Bounds on the spin states of ions of spin 1/2 and 3/2 joined by a ligand at 95°

The cluster has six orbitals and eight electrons, with model parameters in eV:
- ion A: orbital d₁ at ε = −2; U = 4
- ligand L: orbitals x and y at ε = −8; U = 4, J = 0.8
- ion B: orbitals d₁, d₂ and d₃ at ε = −7.6; U = 4, J = 0.6
Each atom has Σ εᵢnᵢ + U Σ nᵢ↑nᵢ↓, plus Kanamori's (U − 5J/2)nᵢnⱼ − 2J Sᵢ·Sⱼ + J(c†ᵢ↑c†ᵢ↓cⱼ↓cⱼ↑ + h.c.) for each pair of its orbitals. The hopping −t Σσ (c†ᵢσ cⱼσ + h.c.) has t = 0.74 for A(d₁)–L(x); t = −0.74 for B(d₁)–L(x); t = 0.68 for A(d₁)–L(y) and B(d₁)–L(y).

E(S) is this finite model's lowest energy with total spin S, measured from −34.2 eV, the rounded minimum without hopping. Which spin is lowest, and how much of the Hilbert space does a proof need?

Bounds are rounded outwards (lower ones down, upper ones up, after a tiny safety margin that can shift even round values). Differences and percentages come from the printed numbers, and those marked ≤ are rounded up.

Write n(s) for an atom with n electrons and spin s. The atomic multiplets used below are
- A: 0(0) at 0; 1(1/2) at −2; 2(0) at 0
- L: 2(1) at −14.4; 2(0) at −12.8 and −11.2; 3(1/2) at −16; 4(0) at −16
- B: 2(1) at −13; 3(3/2) at −16.2; 3(1/2) at −14.4; 4(1) at −14.2; 4(0) at −13

Sort the states of spin S into classes by the multiplet on each atom. If a state's parts have lengths xₖ, then ⟨H⟩ ≥ Σ fₖxₖ² − 2Σ τₖₗxₖxₗ, where fₖ is class k's atomic energy and τₖₗ, for l < k, is the norm of the hopping between two classes. So this comparison matrix's lowest eigenvalue bounds E(S) from below. H also conserves the parity of the electron count in each of {A(d₁), L(x), L(y), B(d₁)}, B(d₂) and B(d₃), so each parity sector can have its own matrix, and E(S) is at least the least of their bounds. Numerically a lowest state lies in (even, odd, odd) for S = 1 and 2. There the matrix has 12 classes for S = 1 and four classes for S = 2.

class | A L B | f | τ to earlier rows, S = 1 | τ to earlier rows, S = 2 | x² at the bound, S = 2 | true weight
1 | 1(1/2) 4(0) 3(3/2) | 0 | – | – | 0.746 | 0.746
2 | 1(1/2) 4(0) 3(1/2) | 1.8 | – | no such state | – | –
3 | 1(1/2) 3(1/2) 4(1) | 2 | 1.00 to 1, 1.00 to 2 | 1.00 to 1 | 0.121 | 0.121
4 | 2(0) 3(1/2) 3(3/2) | 2 | 1.00 to 1 | 1.00 to 1 | 0.121 | 0.121
5 | 1(1/2) 3(1/2) 4(0) | 3.2 | 1.00 to 2 | no such state | – | –
6 | 2(0) 3(1/2) 3(1/2) | 3.8 | 1.00 to 2 | no such state | – | –
7 | 0(0) 4(0) 4(1) | 4 | 1.42 to 3 | no such state | – | –
8 | 2(0) 4(0) 2(1) | 5.2 | 1.16 to 4, 0.821 to 6 | no such state | – | –
9 | 2(0) 2(1) 4(1) | 5.6 | 1.00 to 3, 0.580 to 4, 0.821 to 6 | 1.00 to 3, 1.00 to 4 | 0.012 | 0.012
10 | 2(0) 2(1) 4(0) | 6.8 | 1.00 to 5, 1.00 to 6 | no such state | – | –
11 | 2(0) 2(0) 4(1) | 7.2 | 1.00 to 3, 0.821 to 4, 0.580 to 6 | no such state | – | –
12 | 2(0) 2(0) 4(1) | 8.8 | 1.00 to 3, 0.821 to 4, 0.580 to 6 | no such state | – | –

With their entries unrounded, the matrices' lowest eigenvalues are at least −1.08940 and −0.80975. Next, keep all states below a cut in f. Alone they give an upper bound. Keeping their coupling to the rest, whose own block is replaced by floors from its comparison matrix, gives a lower bound. For S = 2 the cuts keep 1, 9, 12 and 15 of 15 states. The last row is a verified diagonalization, and the others took 0.2 s in all.

method | E(1) | E(2)
classes by charge alone | ≥ −1.3507 | ≥ −0.8245
classes by multiplet | ≥ −1.2777 | ≥ −0.8245
classes by multiplet and parity | ≥ −1.0894 | ≥ −0.8098
cut at 1 eV | [−1.090, 0.001] | [−0.810, 0.001]
cut at 3 eV | [−0.926, −0.737] | [−0.8093, −0.7378]
cut at 6 eV | [−0.8004, −0.7631] | [−0.8093, −0.8092]
cut at 10 eV | [−0.8004, −0.8003] | [−0.8093, −0.8092]
all states | [−0.80039, −0.80038] | [−0.80927, −0.80926]

For S = 2 the multiplet bound in the sector shown misses the last row's upper end by 0.00049 eV, or 0.061% of |E(2)|, which measures the gain from hopping. Making the true state's couplings between classes all negative changes nothing, so the slack comes from its parts not attaining the norms and floors. The ground state is a quintet, as the same diagonalization puts the spins not shown at or above 0.330 eV, and the triplet is 8.87 to 8.89 meV higher. Given its upper bound, the rows down to the cut at 6 eV already exclude the other spin shown. Comparing the bounds by multiplet and parity with each other would wrongly favour S = 1.

With every hopping scaled, the bound by multiplet and parity and a numerical eigenvector give these brackets.

factor | E(1) | E(2) | width/|E(2)|
0.25 | [−0.0638, −0.0618] | [−0.06190, −0.06189] | ≤0.02%
0.5 | [−0.262, −0.233] | [−0.23505, −0.23498] | 0.030%
1.5 | [−2.356, −1.532] | [−1.5561, −1.5547] | 0.090%
2 | [−3.822, −2.352] | [−2.3908, −2.3886] | 0.092%